⁴⁶V in the f7/2–p3/2–p1/2–f5/2 shell model with a surface delta force, spin 1

⁴⁶V is modelled as three protons and three neutrons outside an inert ⁴⁰Ca core, in the finite basis of the orbits 0f7/2, 1p3/2, 1p1/2 and 0f5/2 at ε = 0, 2.1, 4 and 6.5 MeV. They interact only through the surface delta force −4πA δ(Ω₁₂), with all radial integrals set to 1 and A = 0.4 MeV for pairs of isospin 0 and 0.5 MeV for isospin 1. Bound E, the lowest of the 8,993 levels with spin I = 1.

Bounds are rounded outwards (lower ones down, upper ones up). Gaps come from the printed numbers, and each set of other percentages is rounded to sum to 100%, counting any unlisted rest.

Some diagonal elements of the interaction V, in MeV:
f7/2–f7/2, J = 0…7: −2.00, −0.84, −0.48, −0.39, −0.23, −0.38, −0.12, −0.65
f7/2–p3/2, J = 2…5: −0.55, −0.61, −0.05, −1.07 (T = 0) and −1.03, 0, −0.32, 0 (T = 1)
p3/2–p3/2, J = 0…3: −1.00, −0.48, −0.20, −0.48
Between J = 0 pairs in f7/2, p3/2, p1/2, f5/2, V ≈ [−2.00, −1.41, −1.00, −1.73; −1.41, −1.00, −0.71, −1.22; −1.00, −0.71, −0.50, −0.87; −1.73, −1.22, −0.87, −1.50].

Average over all determinants of protons (f7/2)³, neutrons (f7/2)³. Pair counts times means of the unrounded V, isospin 0 then 1, are 5.0625·(−0.533) + 9.9375·(−0.286) for f7/2–f7/2. With Σε = 0, this centroid, taken without regard to spin, is −5.54.

H is the sum over 15 pairs of V + (ε₁ + ε₂)/5, whose lowest eigenvalues, with their (J, T), are at least −4.109 (0, 1), −2.998 (1, 0), −2.431 (2, 1) and −2.011 (3, 0). So E ≥ 15·(−4.109) ≥ −61.64. By Yang's bound one pair state holds at most 6·36/(2·40) = 27/10 pairs, so filling the multiplets gives E ≥ (81/10)·(−4.109) + (69/10)·(−2.998) ≥ −53.97.

Minimizing ⟨H⟩ over two-body density matrices that obey necessary conditions gives a lower bound. Coupled to good angular momentum, the matrix has 195 entries, with ⟨I²⟩ = 2 (which fixes the spin only on average). D, Q and G require ⟨O†O⟩ ≥ 0 for O = aa, a†a† and a†a, and T1 and T2 require ⟨O†O + OO†⟩ ≥ 0 for a†a†a† and a†a†a, in blocks labelled by the rank and isospin of O. Where a row's optimum clearly violates a block not yet imposed, one is named.
conditions | blocks, largest size | E ≥ | gap | violated eigenvalue | time
D | 14, 8 | −43.38 | 381% | G(1, 0): −0.56 | 60 ms
DQ | 28, 8 | −43.38 | 381% | G(1, 0): −0.56 | 90 ms
DG | 30, 13 | −20.67 | 92% | T2(5/2, 1/2): −0.065 | 0.2 s
DQG | 44, 13 | −20.67 | 92% | T2(5/2, 1/2): −0.065 | 0.2 s
+T1 | 63, 61 | −20.67 | 92% | T2(5/2, 1/2): −0.065 | 2 s
+T2 | 84, 183 | −17.90 | 57% | – | 28 s
From above, diagonalization (118,283 states, 45 s) gives −13.40. So −17.90 ≤ E ≤ −13.40 MeV, with the lower bound from the +T2 row, whose own certificate isn't printed. Gaps to that upper bound are shares of 7.86 MeV, the trial state's gain below the centroid.

In the trial state, the DQG certificate's squares make up its gap of 7.27 MeV (G 84%, D 16%). Of its 16 G blocks, these matter most. Listed, from unrounded values, are the lowest eigenvalue at the DQ optimum, the MeV lost if the block is dropped, its squares' value in the trial state, and the main transitions in its leading square.
block | eigenvalue | loss | value | transitions
(0, 1) | −0.21 | 2.3 | 0.01 | 38% f5/2→f5/2, 35% f7/2→f7/2, 20% p3/2→p3/2
(3, 0) | −0.56 | 1.6 | 1.57 | 29% f5/2→f5/2, 20% p1/2→f7/2, 15% f5/2→f7/2
(1, 1) | −0.43 | 0.72 | 0.78 | 48% f5/2→f7/2, 12% f7/2→f7/2, 11% p1/2→p3/2
(1, 0) | −0.56 | 0.71 | 0.40 | 46% f5/2→f5/2, 33% f5/2→f7/2, 7% p1/2→p3/2
(3, 1) | −0.09 | 0.46 | 1.23 | 28% p1/2→f7/2, 15% f7/2→f7/2, 13% p3/2→p3/2
(2, 0) | −0.51 | 0.45 | 0.62 | 36% f5/2→f7/2, 23% f5/2→p3/2, 11% f5/2→p1/2
(2, 1) | −0.08 | 0.23 | 0.30 | 23% f5/2→p1/2, 20% p3/2→f7/2, 17% f5/2→p3/2
(5, 0) | −0.43 | 0.22 | 0.90 | 50% f7/2→f7/2, 30% p3/2→f7/2, 17% f7/2→p3/2

The orbits' occupations (uncertified), and the number of pairs in the fullest J = 0 isotriplet:
optimum | f7/2 | p3/2 | p1/2 | f5/2 | pairs
DQ | 3.73 | 1.12 | 0.46 | 0.69 | 10.01
DQG | 3.97 | 1.30 | 0.30 | 0.42 | 2.55
+T1 | 3.97 | 1.30 | 0.30 | 0.42 | 2.55
+T2 | 4.38 | 1.06 | 0.26 | 0.30 | 1.88
diagonalization | 4.39 | 1.19 | 0.22 | 0.20 | 0.56

The lowest level of each of these spins, with the same H, has these two lower bounds and upper bound:
I | DQG | +T2 | E ≤
0 | −20.69 | −17.57 | −14.83
1 | −20.67 | −17.90 | −13.40
2 | −20.57 | −17.78 | −13.96
3 | −20.40 | −17.55 | −13.12
4 | −20.14 | −17.24 | −12.98
5 | −19.81 | −16.82 | −12.61
6 | −19.38 | −16.30 | −12.25
These figures can't order I = 1, 2, 3, 4, 5 or 6 against I = 0. A mixture of the I = 0 and 6 trial states has the same ⟨I²⟩ as I = 1 and an energy of at most −14.70, so no further positivity condition could lift that spin's bound above that energy.